The order of the low levels of LiHe₂H⁶⁺ (line, R = 1.25 bohr)

Two electrons move in the continuum around fixed nuclei: Li, H, He(1) and He(2) lie on a line in that order, with spacing R, where R = 1.25. In atomic units Ĥ = h₁ + h₂ + 1/r₁₂, with h = −∇²/2 − 3/r_Li − 1/r_H − 2/r_He(1) − 2/r_He(2). Energies omit the nuclear repulsion, 2/1.25 + 3/1.25 + 4/1.25 + 2/2.5 + 6/2.5 + 6/3.75 = 12. The point group is C∞v, of whose rotations about the z axis only multiples of 45° are used to sort the states. Levels are numbered 1¹Σ⁺, 2¹Σ⁺, … in each sector. How much of their order can be proved?

Bounds are rounded outwards (lower ones down, upper ones up). Gaps come from the printed numbers.

The states of h below −2.1 are counted by the eigenvalues above 1 of its Birman–Schwinger kernel. Expanding that in 1540 Sturmians, with a bound on the rest, shows that eigenvalue number 16 is at most 0.969, so there are only 15: 7×σ + 3×π + δ. Gaussian orbitals |i⟩ approximate those, and 3×π + 5×σ more allow for correlation. Bounds on their residuals prove h ≥ Σ eᵢ|i⟩⟨i| − 2.1(1 − P), where P projects on all 26. These are the main ones used below, with their radius about the centre of charge, their mean inverse distance from each kind of centre (which shows where they sit) and their e:

orbital | √⟨r²⟩ | ⟨1/r_Li⟩ | ⟨1/r_H⟩ | ⟨1/r_He(1)⟩ | ⟨1/r_He(2)⟩ | e
1σ | 1.74 | 2.93 | 0.87 | 0.42 | 0.27 | −6.681
2σ | 1.27 | 0.42 | 0.78 | 1.90 | 1.02 | −5.693
3σ | 1.71 | 0.52 | 0.94 | 0.88 | 1.44 | −4.546
4σ | 1.61 | 0.75 | 1.10 | 1.09 | 0.92 | −3.767
1π | 1.7 | 0.58 | 0.73 | 0.68 | 0.45 | −3.322

Without repulsion a configuration has its bare energy, the sum of its e. A state with an electron outside P is only known to lie above −6.681 − 2.1 = −8.781, a ceiling on every bound from these orbitals. Bazley's projection restores part of the repulsion: by Cauchy–Schwarz, 1/r₁₂ is at least the operator that is (Q r₁₂ Q)⁻¹ on a set Q of configurations and 0 elsewhere, so that replacement lowers every level. Here Q holds all 676 products, and the true Ĥ in the same space gives upper bounds (21 s). Each gap is relative to the level's distance below the one-electron ion at −6.679.

level | leading configuration (uncertified) | its bare energy | lower | upper | gap
1¹Σ⁺ | 1σ 2σ 85% | −6.681 − 5.693 = −12.374 | −12.030 | −12.005 | 0.47%
1³Σ⁺ | 1σ 2σ 99% | −6.681 − 5.693 = −12.374 | −11.980 | −11.973 | 0.13%
2¹Σ⁺ | (1σ)² 80% | −6.681 − 6.681 = −13.362 | −11.786 | −11.646 | 2.8%
2³Σ⁺ | 1σ 3σ 95% | −6.681 − 4.546 = −11.227 | −10.811 | −10.803 | 0.19%
3¹Σ⁺ | 1σ 3σ 87% | −6.681 − 4.546 = −11.227 | −10.770 | −10.747 | 0.57%
4¹Σ⁺ | (2σ)² 94% | −5.693 − 5.693 = −11.386 | −10.365 | −10.294 | 2.0%
3³Σ⁺ | 1σ 4σ 94% | −6.681 − 3.767 = −10.448 | −9.851 | −9.829 | 0.70%
5¹Σ⁺ | 1σ 4σ 86% | −6.681 − 3.767 = −10.448 | −9.724 | −9.648 | 2.6%
4³Σ⁺ | 2σ 3σ 98% | −5.693 − 4.546 = −10.239 | −9.627 | −9.607 | 0.68%
1³Π | 1σ 1π 88% | −6.681 − 3.322 = −10.003 | −9.528 | −9.519 | 0.32%
1¹Π | 1σ 1π 84% | −6.681 − 3.322 = −10.003 | −9.519 | −9.508 | 0.39%

The same calculation puts every other level at −9.373 or above, so exactly 5·1 + 1·2 + 4·3 + 1·6 = 25 states lie lower, counting each level's spin and spatial degeneracy. The proved order is 1¹Σ⁺ < 1³Σ⁺ < 2¹Σ⁺ < 2³Σ⁺ < 3¹Σ⁺ < 4¹Σ⁺ < 3³Σ⁺ < 5¹Σ⁺ < 4³Σ⁺ < {1³Π, 1¹Π}, with overlapping enclosures in braces. Repulsion puts 1³Σ⁺ below 2¹Σ⁺, although 1σ 2σ starts 0.988 above (1σ)².

Separate Temple–Lehmann bounds with correlated Gaussians narrow 1¹Σ⁺ to [−12.00766, −12.00705], 1³Σ⁺ to [−11.973503, −11.973336], 2¹Σ⁺ to [−11.65845, −11.65772] and 1³Π to [−9.52319, −9.52143]. That sharpens the order to 1¹Σ⁺ < 1³Σ⁺ < 2¹Σ⁺ < 2³Σ⁺ < 3¹Σ⁺ < 4¹Σ⁺ < 3³Σ⁺ < 5¹Σ⁺ < 4³Σ⁺ < 1³Π < 1¹Π.

Where one configuration makes up at least half of both a triplet and a singlet of the same symmetry, the best of these enclosures test Hund's rule. The means are those of the pure configuration in each spin:

configuration | levels | ⟨r₁₂⟩ | ⟨1/r₁₂⟩ | singlet − triplet | lower level
1σ 2σ | 1³Σ⁺, 1¹Σ⁺ | 2.68, 2.64 | 0.405, 0.438 | [−0.034324, −0.033547] | singlet
1σ 3σ | 2³Σ⁺, 3¹Σ⁺ | 2.79, 2.73 | 0.456, 0.539 | [0.033, 0.064] | triplet
1σ 4σ | 3³Σ⁺, 5¹Σ⁺ | 2.26, 2.17 | 0.601, 0.761 | [0.105, 0.203] | triplet
1σ 1π | 1³Π, 1¹Π | 2.17, 2.12 | 0.554, 0.608 | [0.00243, 0.01519] | triplet